Gap of a valence-bond solid of spins 2 and 3/2

An infinite chain repeats the sites A, B, C, D, of spins 2, 3/2, 3/2, 2. H = Σhᵢ has P(7/2) on AB, P(2) + P(3) on BC, P(7/2) on CD and P(2) + P(3) + P(4) on DA, where P(J) projects two neighbours on total spin J. Bound the bulk gap Δ.

All bounds are rounded outwards (lower ones down, upper ones up). The percentage width comes from the printed bounds, as does the percentage after “at least”, which is rounded down.

The ground state Ω has n = 1, 2, 1, 3 spin-½ singlets on AB, BC, CD, DA, which caps J at 5/2, 1, 5/2, 1, and is unique by the AKLT argument. With x = Sᵢ·Sᵢ₊₁:
AB, CD: J = 1/2, 3/2, 5/2, 7/2 has x = −9/2, −3, −1/2, 3, so h = (2x + 9)(x + 3)(2x + 1)/630
BC: J = 0, 1, 2, 3 has x = −15/4, −11/4, −3/4, 9/4, so h = −(4x + 15)(4x + 11)(x − 3)/360
DA: J = 0, 1, 2, 3, 4 has x = −6, −5, −3, 0, 4, so h = (x + 6)(x + 5)(x − 2)(x − 3)/180

Upper bounds. The single mode ΣuᵢSᵢᶻΩ is orthogonal to Ω. Sᵢᶻ raises a bond's total spin J by at most 1, so the bond costs K|uᵢ − uᵢ₊₁|², with K the product of the top J's probability, the mean squared matrix element and the first penalty. Correlations are ⟨SᵢᶻSⱼᶻ⟩ = (Sᵢ+1)(Sⱼ+1)/3 times −n/(n+2) for each bond between.
bond | J: probability | squared element | K | −n/(n+2)
AB | 1/2: 1/4, 3/2: 2/5, 5/2: 7/20 | 5/2 → 7/2: 8/21 | 2/15 | −1/3
BC | 0: 3/8, 1: 5/8 | 1 → 2: 2/3 | 5/12 | −1/2
CD | 1/2: 1/4, 3/2: 2/5, 5/2: 7/20 | 5/2 → 7/2: 8/21 | 2/15 | −1/3
DA | 0: 2/5, 1: 3/5 | 1 → 2: 7/6 | 7/10 | −3/5
For uᵢ = (−1)ⁱ a cell has energy 83/15 and squared norm 1913/87, so Δ ≤ 2407/9565. Optimizing a plane wave that alters Ω's matrix-product tensors on 1, 2, 3 sites (17, 84, 272 parameters, 0.2 s) gives Δ ≤ 0.225, 0.1948, 0.1927 at a phase per cell of 0. On 2 sites, waves with Sᶻ = 0, 1, 2 give 0.1948, 0.1948, 0.526.

On three sites the penalized spins of the two bonds overlap by 6j symbols. The lowest sectors of h₁ + h₂ with several states in which both bonds can be penalized:
sites | total spin | bond spins | overlaps | least nonzero level
ABC | 2 | 7/2 × 2,3 | [[2√35/35,√7/35]] | (E − 1)(25E² − 50E + 22) = 0, E = (5 − √3)/5
ABC | 3 | 7/2 × 2,3 | [[√21/7,√70/35]] | (E − 1)(35E² − 70E + 18) = 0, E = (35 − √595)/35
ABC | 4 | 7/2 × 2,3 | [[√35/7,√14/7]] | 1
CDA | 3/2 | 7/2 × 2,3 | [[2√35/35,√7/35]] | (E − 1)(25E² − 50E + 22) = 0, E = (5 − √3)/5
CDA | 5/2 | 7/2 × 2,3,4 | [[6√15/35,3√42/70,√10/70]] | (E − 1)²(25E² − 50E + 12) = 0, E = (5 − √13)/5
CDA | 7/2 | 7/2 × 2,3,4 | [[√30/7,√70/14,√6/14]] | 1
CDA | 9/2 | 7/2 × 3,4 | [[√154/14,√42/14]] | 1
BCD has the same least levels as ABC.
DAB has the same least levels as CDA.
Over all sectors, listed or not, the nonzero levels are at least 0.303 on ABC and BCD; 0.2788 on CDA and DAB. As H² ≥ Σ(hᵢ + hᵢ₊₁)² − Σhᵢ², and h² is at most its largest weight times h, H² ≥ γH holds with γ, set by DA, equal to 0.2788 + 0.2788 − 1, which is not positive.

Lower bounds. Let εₘ be the least nonzero level of m consecutive terms with open ends. Terms more than 1 apart commute, so their products are ≥ 0, and ‖h‖ ≤ 1. Squaring the block and adding its translates, as Knabe did, then gives Δ ≥ (mεₘ − 1)/(m − 1). Gosset and Mozgunov's weights j(m + 1 − j) on the terms give (35/32)(ε₅ − 1/7) at m = 5. More flexibly, a semidefinite program makes Σᵢⱼhᵢhⱼ/(m − |i − j|) − γΣhᵢ/m + Y⊗1 − 1⊗Y ≥ 0 on the block, where Y acts on the excited states of m − 1 terms, within each total spin. Over all translates Y cancels and only distant products are missing, so H² ≥ γH and Δ ≥ γ.
m | largest matrix | εₘ ≥ | its total spin and sites | Knabe | Gosset–Mozgunov | unknowns in Y | γ | seconds
2 | 4 | 0.2788 | 5/2, CDA | none | none | 7 | fails (≈ −0.42) | 0.04
3 | 13 | 0.2472 | 2, CDAB | none | none | 94 | 0.106 | 0.2
4 | 52 | 0.2313 | 5/2, BCDAB | none | 0.0372 | 1225 | 0.1855 | 1
5 | 216 | 0.2263 | 7/2, ABCDAB | 0.0328 | 0.0912 | – | not run | 0.3

What mattered at m = 4. Each version of that inequality is limited by a worst block state (uncertified), whose products at distance 0, 1, … add up to about the best γ, in units of its energy. With Y = 0 it has 17, 33, 33, 17% of its energy on successive terms (averaged over degenerate states), whereas Y forces equal shares, on average over where the block starts.
version | % of its energy in the leading parts of h | products by distance | γ
Y = 0 | DA(2): 36, AB(7/2): 25, CD(7/2): 25, BC(2): 11, the rest: 3 | 1.0000, −1.0899, 0.1127, 0.0017 | 0.0245
no products beyond distance 1 | AB(7/2): 25, CD(7/2): 25, DA(2): 24, BC(2): 21, the rest: 5 | 1.000, −1.063 | none
full | AB(7/2): 26, CD(7/2): 26, DA(2): 26, BC(2): 20, the rest: 2 | 1.000, −0.935, 0.118, 0.004 | 0.1855

So 0.1855 ≤ Δ ≤ 0.1927, a width of 3.7% of the upper bound. The bound from the best explicit u above is too high by at least 30%.